A moment hierarchy for spins 1/2 on a truncated pentagonal prism

All 30 sites have spin s = 1/2. H = Σ J Sᵢ·Sⱼ over 45 bonds:
J = 1 on the path 1–2–…–30, 1–26, 1–27, 2–4, 3–12, 5–7, 6–30, 8–10, 9–18, 11–13, 14–16, 15–24, 17–19, 20–22, 21–29, 23–25, 28–30
It has 1.1×10⁹ states and 20 site symmetries. Enclose its ground-state energy E₀.

Bounds are rounded outwards (lower ones down, upper ones up). Gaps and percentages come from the printed bounds.

Luttinger–Tisza. The matrix J has det(x − J) = x⁵(x + 2)⁶(x − 3)(x² − x − 4)(x⁴ − 2x³ − 2x² + 3x + 1)²(x⁴ − 2x³ − 6x² + 7x + 11)². Its lowest eigenvalue is −2 (6-fold), so J + μ ⪰ 0 for μ = 2. Then H + ½Σ μSᵢ² is a sum of squares, and E₀ ≥ −½Σ μ s(s+1) = −½(30×2×0.75) ≥ −22.500. With s² instead, unentangled states have ⟨H⟩ ≥ −7.500.

Or split H into solvable pieces and their symmetry images, and add up the minima. S(A) sums the spins on the sites A:
  0.5 S₁·S(2,26,27) ≥ −0.5×(1/2)×(3/2 + 1) = −0.625 [20 images]
  0.5 S₄·S(2,3,5) ≥ −0.5×(1/2)×(3/2 + 1) = −0.625 [10 images]
Pairs in several pieces get their full J: 2×0.5 = 1 on 1–2, 1–26, 1–27, 4–5 (and pairs equivalent by symmetry). So E₀ ≥ −20×0.625 − 10×0.625 = −18.75. Luttinger–Tisza's optimum would make 0.5 S₁·S(2,26,27) ≈ −0.75, below its minimum.

Singlets on 1–26, 2–4, 3–12, 5–7, 6–30, 8–10, 9–18, 11–13, 14–16, 15–24, 17–19, 20–22, 21–29, 23–25, 27–28 give E₀ ≤ −15×0.75 = −11.25.

Matrix-product states of spin 0 keeping 10, 30, 100 and 300 multiplets (14 s) certify E₀ ≤ −13.643, −13.973, −13.986 and −13.987. From below, minimize ⟨H⟩ over moments that obey ⟨O†O⟩ ≥ 0 for O in a growing span of operators, and two commutator conditions that any ground state meets. Quadratics are Sᵢ·Sⱼ, Sᵢ×Sⱼ and the symmetric traceless tensors SᵢᵃSⱼᵇ. Gaps are relative to the best trial energy, −13.987:
  the identity and the 30 spins, which is Luttinger–Tisza with the best μ (30 moments, <0.1 s): E₀ ≥ −22.500, gap 61%
  + quadratics on the 45 bonds (205 moments, 0.1 s): E₀ ≥ −14.614, gap 4.5%
  + quadratics on 105 pairs within distance 2 (799 moments, 1 s): E₀ ≥ −14.515, gap 3.8%
  + ⟨[H, Sᵢ·Sⱼ×Sₖ]⟩ = 0 on connected sites (799 moments, 1 s): no gain at this precision
  + ⟨[O†, [H, O]]⟩ ≥ 0 on bonds (799 moments, 1 s): E₀ ≥ −14.406, gap 3.0%
  + Sᵢ(Sⱼ·Sₖ) and Sᵢ·Sⱼ×Sₖ on connected sites (2571 moments, 11 s): E₀ ≥ −14.069, gap 0.59%
So −0.4690 ≤ E₀/30 ≤ −0.4662. Entanglement gains at least −7.5 + 13.987 = 6.487, and the enclosure's width, 0.082, is 1.3% of that.

The quadratics gain 7.985 in reaching −14.515. That bound falls to −14.538 (under 1% of the gain lost) without Sᵢ·Sⱼ, falls to −15.136 (8% of the gain lost) without Sᵢ×Sⱼ and falls to −14.535 (under 1% of the gain lost) without the tensors.

Uncertified mean ⟨Sᵢ·Sⱼ⟩ in the last relaxation (trial state in brackets), for 145 of the 435 pairs:
  distance 1: −0.591 (−0.593) on 10 pairs like 1–2, −0.160 (−0.159) on 10 pairs like 1–26, −0.183 (−0.178) on 20 pairs like 1–27, −0.580 (−0.583) on 5 pairs like 4–5
  distance 2: 0.097 (0.101) on 20 pairs like 1–3, 0.110 (0.110) on 20 pairs like 1–4, 0.109 (0.110) on 20 pairs like 1–28
  distance 3: −0.120 (−0.119) on 20 pairs like 1–5
  distance 4: 0.085 (0.064) on 10 pairs like 1–6
  distance 5: −0.007 (−0.015) on 10 pairs like 1–8
The pieces' gap of 34% arises as the trial state's unrounded correlations give 0.5 S₁·S(2,26,27) ≈ −0.46 against −0.625 and 0.5 S₄·S(2,3,5) ≈ −0.47 against −0.625.

With ⟨H⟩ at most the trial energy, quadratics and commutators certify that in any ground state ⟨Sᵢ·Sⱼ⟩, averaged over the 10 pairs like 1–26, is in [−0.412, 0.012], which leaves its sign open. Likewise S(S+1) ≤ 8.2, so the total spin is at most 2.